First stop band of a dielectric stack of two layers

An infinite stack of period 1 has thicknesses d = 0.9 and 0.1 and permittivities ε = 9 and 4. Let ν be the period over the vacuum wavelength, and λ = (2πν)². At normal incidence −(p u′)′ = λ w u, with p = 1 and w = ε. Bound the edges ν₁ and ν₂ of the first gap.

Bounds are rounded outwards (lower ones down, upper ones up). Percentages come from the printed numbers, and those after “at least” are rounded down.

The edges are the two lowest antiperiodic eigenvalues λⱼ = 1/xⱼ, and by Hadamard's theorem the period's transfer matrix has (2 + tr T)/4 = Π(1 − λxⱼ). A layer with r = d/p, m = wd and φ² = λrm multiplies (u, pu′) by [[cos φ, r sin φ/φ], [−λm sin φ/φ, cos φ]]. The running product T is a power series with exact rational coefficients, shown here cut short and rounded:

through layer | r | m | T₁₁ | T₁₂ | T₂₁ | T₂₂
1 | 0.9 | 8.1 | 1 − 3.645λ + 2.2143λ² | 0.9 − 1.0935λ | −8.1λ + 9.8415λ² | 1 − 3.645λ + 2.2143λ²
2 | 0.1 | 0.4 | 1 − 4.475λ + 3.2769λ² | 1 − 1.4767λ | −8.5λ + 11.464λ² | 1 − 4.025λ + 2.7271λ²

The full, unrounded product has
(2 + tr T)/4 ≈ 1 − 2.125 λ + 1.500990 λ² − 0.4232188 λ³ + 0.06383088 λ⁴ − 0.005983563 λ⁵ + …

The xⱼ are the Green's operator's eigenvalues, all positive, and Newton's identities give its traces sₙ = Σ xⱼⁿ:
s₁ = Σr Σm/4 = 1×8.5/4 = 2.125
s₂ ≈ 2.125 s₁ − 1.500990 × 2 ≈ 1.513645
s₃ ≈ 2.125 s₂ − 1.500990 s₁ + 0.4232188 × 3 ≈ 1.296548
s₄ ≈ 2.125 s₃ − 1.500990 s₂ + 0.4232188 s₁ − 0.06383088 × 4 ≈ 1.127215
s₅ ≈ 2.125 s₄ − 1.500990 s₃ + 0.4232188 s₂ − 0.06383088 s₁ + 0.005983563 × 5 ≈ 0.9841065

Since x₁ ≤ s₁, ν₁ ≥ 0.109 (Lyapunov, Krein). The ratio sₙ/sₙ₋₁ bounds x₁ from below, being a weighted mean of the xⱼ. Likewise the roots of (s₃ − xs₂)(s₅ − xs₄) = (s₄ − xs₃)² are Ritz values, and bound x₁ and x₂ from below. From these s₂ to s₅, x² − 1.11654x + 0.211695 ≈ 0, so x₁ ≥ 0.87445 and x₂ ≥ 0.242. Each leaves less of s₅ for the other: x₁⁵ + x₂⁵ ≤ s₅, with x₂ ≤ x₁, gives x₁ ≤ 0.99664 and x₂ ≤ 0.861. The exact traces confirm all four. Without rounding, in terms of ν = 1/(2π√x), and ending at other traces, against a true gap of about 0.009710 (uncertified, from the roots of 2 + tr T):

last trace | ν₁ | ν₂ | share of the gap proved
1 | ≥ 0.109 | ≥ 0.154 | none
2 | [0.143, 0.189] | ≥ 0.170 | none
3 | [0.152, 0.172] | ≥ 0.171 | none
4 | [0.156, 0.171] | [0.171, 0.638] | none
5 | [0.159, 0.171] | [0.171, 0.324] | none
6 | [0.1622, 0.1694] | [0.172, 0.200] | 26.8%
7 | [0.1658, 0.1676] | [0.1747, 0.1788] | 73.1%
8 | [0.16664, 0.16685] | [0.17618, 0.17671] | 96.1%
9 | [0.166732, 0.166754] | [0.176419, 0.176482] | 99.5%

Nine traces take 14 ms and forbid 0.166754 < ν < 0.176419, a band 5.6% as wide as its central frequency. By their upper bounds, the two edges supply at least 42% and 38% of s₁, and 58% and 41% of s₃. The travel time is Σ√(rm) ≈ 2.70 + 0.200, so Bragg's condition gives ν ≈ 0.172, inside the gap.